A wire network of six cells at flux 2/5 per square

· 1 · 2 3
1 1 1 1 ·
4 5 · 6 ·
4 · · 6 ·

Equal digits mark the unit squares of one cell, and thin wires follow the cells' outlines. With f = 2/5 flux quanta per square, bound the lowest eigenvalue λ of (−i d/ds − a)², where a is the vector potential along a wire and junctions are Kirchhoff. In a superconductor, λ sets the Little–Parks shift of Tc.

Bounds are rounded outwards (lower ones down, upper ones up). Percentages come from the printed bounds.

From the picture's lower left corner, the junctions are at A(4, 4), B(3, 3), C(4, 3), D(0, 2), E(1, 2), F(2, 2), G(3, 2), H(4, 2), I(1, 1). A ring of length P whose flux is δ from an integer costs at least (2πδ/P)². Share out each wire's kinetic energy among rings:

cells enclosed | wires | P | flux | level | share | share×level ≥
2 | AB AC BC | 4 | 2/5 | π²/25 | 1/6 | 0.0657
3 | AC AC′ | 4 | 2/5 | π²/25 | 1/6 | 0.0657
4 | DE DI EI | 6 | 4/5 | π²/225 | 1/2 | 0.0219
5 | EF EI FI | 4 | 2/5 | π²/25 | 1/6 | 0.0657
6 | GH GH′ | 6 | 4/5 | π²/225 | 1/2 | 0.0219
1, 2 | AB AC BD CH DE EF FG GH | 14 | 12/5 | 4π²/1225 | 1/2 | 0.0161
1, 4, 6 | BC BD CH DI EF EI FG GH′ | 20 | 18/5 | π²/625 | 1/3 | 0.0052
1, 2, 4, 5, 6 | AB AC BD CH DI FG FI GH′ | 22 | 22/5 | 4π²/3025 | 1/6 | 0.0021

No wire's shares may exceed 1 in all, and each wire collects share×level from every ring through it. The phase θ is for later.

wire | cells beside it | ℓ | θ = 2πf∫x dy | share used | cost per probability
AB | 2 | 2 | −12π/5 | 5/6 | 0.0657 + 0.0161 + 0.0021 = 0.0839
AC | 2, 3 | 1 | −16π/5 | 1 | 0.0657 + 0.0657 + 0.0161 + 0.0021 = 0.1496
AC′ | 3 | 3 | −4π | 1/6 | 0.0657
BC | 1, 2 | 1 | 0 | 1/2 | 0.0657 + 0.0052 = 0.0709
BD | 1 | 6 | 4π/5 | 1 | 0.0161 + 0.0052 + 0.0021 = 0.0234
CH | 1 | 1 | −16π/5 | 1 | 0.0161 + 0.0052 + 0.0021 = 0.0234
DE | 1, 4 | 1 | 0 | 1 | 0.0219 + 0.0161 = 0.0380
DI | 4 | 4 | 4π/5 | 1 | 0.0219 + 0.0052 + 0.0021 = 0.0292
EF | 1, 5 | 1 | 0 | 1 | 0.0657 + 0.0161 + 0.0052 = 0.0870
EI | 4, 5 | 1 | −4π/5 | 1 | 0.0219 + 0.0657 + 0.0052 = 0.0928
FG | 1 | 1 | 0 | 1 | 0.0161 + 0.0052 + 0.0021 = 0.0234
FI | 5 | 2 | −8π/5 | 1/3 | 0.0657 + 0.0021 = 0.0678
GH | 1, 6 | 1 | 0 | 1 | 0.0219 + 0.0161 = 0.0380
GH′ | 6 | 5 | 8π/5 | 1 | 0.0219 + 0.0052 + 0.0021 = 0.0292

The cheapest wire bounds the whole, so λ ≥ 0.0234, set by BD, CH and FG. From above, London's trial state has constant modulus. If its phase winds (2, 1, 0, 1, 0, 1) times around the cells, its loop currents 2πj obey Kirchhoff's equations, with lengths as resistances and winding − flux as the source:

12j₁ − j₂ − j₄ − j₅ − j₆ = 2 − 2
−j₁ + 4j₂ − j₃ = 1 − 2/5
−j₂ + 4j₃ = −2/5
−j₁ + 6j₄ − j₅ = 1 − 4/5
−j₁ − j₄ + 4j₅ = −2/5
−j₁ + 6j₆ = 1 − 4/5

Thus j ≈ (0.0080, 0.1355, −0.0661, 0.0191, −0.0932, 0.0347), and Σj×(right side) ≈ 0.15578. Times 4π², over the total length 30, this gives λ ≤ 0.2050. The windings (2, 0, 1, 1, 0, 1) give the next-lowest value, 0.2056.

Solving on each wire gives an exact count. The levels below k² number Σ⌊kℓ/π⌋ plus the negative pivots of the Hermitian matrix with diagonal Σ cot kℓ and off-diagonals −Σexp(iθ)/sin kℓ.

Here every kℓ is below π, so only the pivots count.

k | pivots, A to I | count
0.3054 | 5.37, 3.77, 7.41, 2.92, 5.72, 5.84, 4.49, 1.48, 0.0053 | 0
0.3055 | 5.37, 3.76, 7.41, 2.91, 5.72, 5.84, 4.49, 1.48, −0.0039 | 1

The count gives 0.093269 ≤ λ ≤ 0.093331. The rings reach 25% of that upper bound, and London's exceeds it by 120%.

The three methods at this and other fields:

flux f | rings' bound, best shares | λ | London's bound | windings
1/20 | 0.0118 | 0.0200 to 0.0201 | 0.0204 | (0, 0, 0, 0, 0, 0)
1/10 | 0.0251 | 0.0468 to 0.0469 | 0.0479 | (1, 0, 0, 0, 0, 0)
1/5 | 0.0246 | 0.100 to 0.101 | 0.140 | (1, 0, 0, 0, 0, 0)
3/10 | 0.0523 | 0.120 to 0.121 | 0.194 | (2, 0, 0, 1, 0, 1)
2/5 | 0.0252 | 0.093269 to 0.093331 | 0.205 | (2, 1, 0, 1, 0, 1)
1/2 | 0.0228 | 0.101 to 0.102 | 0.225 | (2, 1, 0, 1, 1, 1)